Relaxation rate of a facilitated spin chain

In equilibrium the sites of an infinite chain independently hold 0 or 1, with probabilities 1/2 and 1/2. Site i is redrawn at rate 1 if all of {i + 1, i + 2} are 1, and is frozen otherwise. Bound the generator's gap Δ.

All bounds are rounded outwards (lower ones down, upper ones up). The percentage after “at least” comes from the printed bounds, and is rounded down.

Minus the generator is H = Σhᵢ, where hᵢ = g(1 − average over site i), and the rate g depends on the context, which is written with a dot for that site. A site with 11 on its right is always mobile, so that string can spread to free any site, and only constants are invariant.

On 2 free sites (in parentheses) between fixed ones, the nonzero blocks of H are
(00,01,10,11)11: [[1,−1,0,0], [−1,2,0,−1], [0,0,1,−1], [0,−1,−1,2]]/2, characteristic polynomial x(x − 1)(2x² − 4x + 1), eigenvalues 0, (2 − √2)/2, 1, (2 + √2)/2
(01,11)10: [[1,−1], [−1,1]]/2, eigenvalues 0, 1

On 3 free sites, the nonzero blocks of H are
(000,001,010,011,100,101,110,111)11: [[1,−1,0,0,0,0,0,0], [−1,2,0,−1,0,0,0,0], [0,0,1,−1,0,0,0,0], [0,−1,−1,3,0,0,0,−1], [0,0,0,0,1,−1,0,0], [0,0,0,0,−1,2,0,−1], [0,0,0,0,0,0,1,−1], [0,0,0,−1,0,−1,−1,3]]/2, characteristic polynomial x(x − 1)(2x² − 4x + 1)(8x⁴ − 32x³ + 36x² − 12x + 1), eigenvalues 0, 0.125, (2 − √2)/2, 0.364, 1, …
(001,011,101,111)10: [[1,−1,0,0], [−1,2,0,−1], [0,0,1,−1], [0,−1,−1,2]]/2, characteristic polynomial x(x − 1)(2x² − 4x + 1), eigenvalues 0, (2 − √2)/2, 1, (2 + √2)/2
(011,111)00 (and 1 more with this spectrum): [[1,−1], [−1,1]]/2, eigenvalues 0, 1

Upper bounds. A test function Σₓe^(ikx)uₓ gives Δ ≤ f/S, its Dirichlet form over its variance, per site. Below, [w] is 1 where the string w occurs and 0 elsewhere. For u = [000000] at k = 0, f sums probability × rate × |change|² over one direction of each move that contributes: 00000(1→0)11 1/256 × 1/2 × 1. S is the Fourier sum of the covariances at all distances. The best few distinct bounds from each length of string, with k the best multiple of π/2 or π/3 for each u:
u | mean | covariance at distance 0, 1, … | k | S | f | Δ ≤
[0] | 1/2 | 1/4 | 0 | 1/4 | 1/16 | 1/4
[00] | 1/4 | 3/16, 1/16 | 0 | 5/16 | 1/32 | 1/10
[01] | 1/4 | 3/16, −1/16 | 0 | 1/16 | 1/32 | 1/2
[000] | 1/8 | 7/64, 3/64, 1/64 | 0 | 15/64 | 1/64 | 1/15
[010] | 1/8 | 7/64, −1/64, 1/64 | π | 11/64 | 1/64 | 1/11
[0000] | 1/16 | 15/256, 7/256, 3/256, 1/256 | 0 | 37/256 | 1/128 | 2/37
[00000] | 1/32 | 31/1024, 15/1024, 7/1024, 3/1024, … | 0 | 83/1024 | 1/256 | 4/83
[000000] | 1/64 | 63/4096, 31/4096, 15/4096, 7/4096, … | 0 | 177/4096 | 1/512 | 8/177
Optimizing u on 2, 3, 7, 9 sites (2, 4, 64, 256 parameters, 0.2 s) gives Δ ≤ 0.0955, 0.0632, 0.0204, 0.0151.

Lower bounds. Let εₘ be the least nonzero level of m consecutive terms with the worst fixed boundary. Terms more than 2 apart commute, so their products are ≥ 0, and ‖h‖ ≤ 1. Squaring the block and adding its translates, as Knabe did, then gives Δ ≥ (mεₘ − 2²)/(m − 2), which no length below makes positive. More flexibly, a semidefinite program makes Σᵢⱼhᵢhⱼ/(m − |i − j|) − γΣhᵢ/m + Y⊗1 − 1⊗Y ≥ 0 on the block, where Y acts on the excited states of m − 1 terms, within each class of strings that they connect. Over all translates Y cancels and only distant products are missing, so H² ≥ γH and Δ ≥ γ.
m | largest matrix | εₘ ≥ | that boundary | unknowns in Y | γ | seconds
3 | 8 | 0.1254 | …11 | 7 | fails (≈ −0.66) | 0.01
4 | 16 | 0.0659 | …11 | 36 | fails (≈ −0.23) | 0.01
5 | 32 | 0.0444 | …11 | 163 | fails (≈ −0.087) | 0.04
6 | 64 | 0.0326 | …11 | 695 | fails (≈ −0.053) | 0.2
7 | 128 | 0.0253 | …11 | 2874 | fails (≈ −0.031) | 5
8 | 256 | 0.0206 | …11 | – | not run | 0.04
9 | 512 | 0.0174 | …11 | – | not run | 0.2

So Δ ≤ 0.0151, and none of these lower bounds is positive. The level ε₉ exceeds Δ by at least 15%.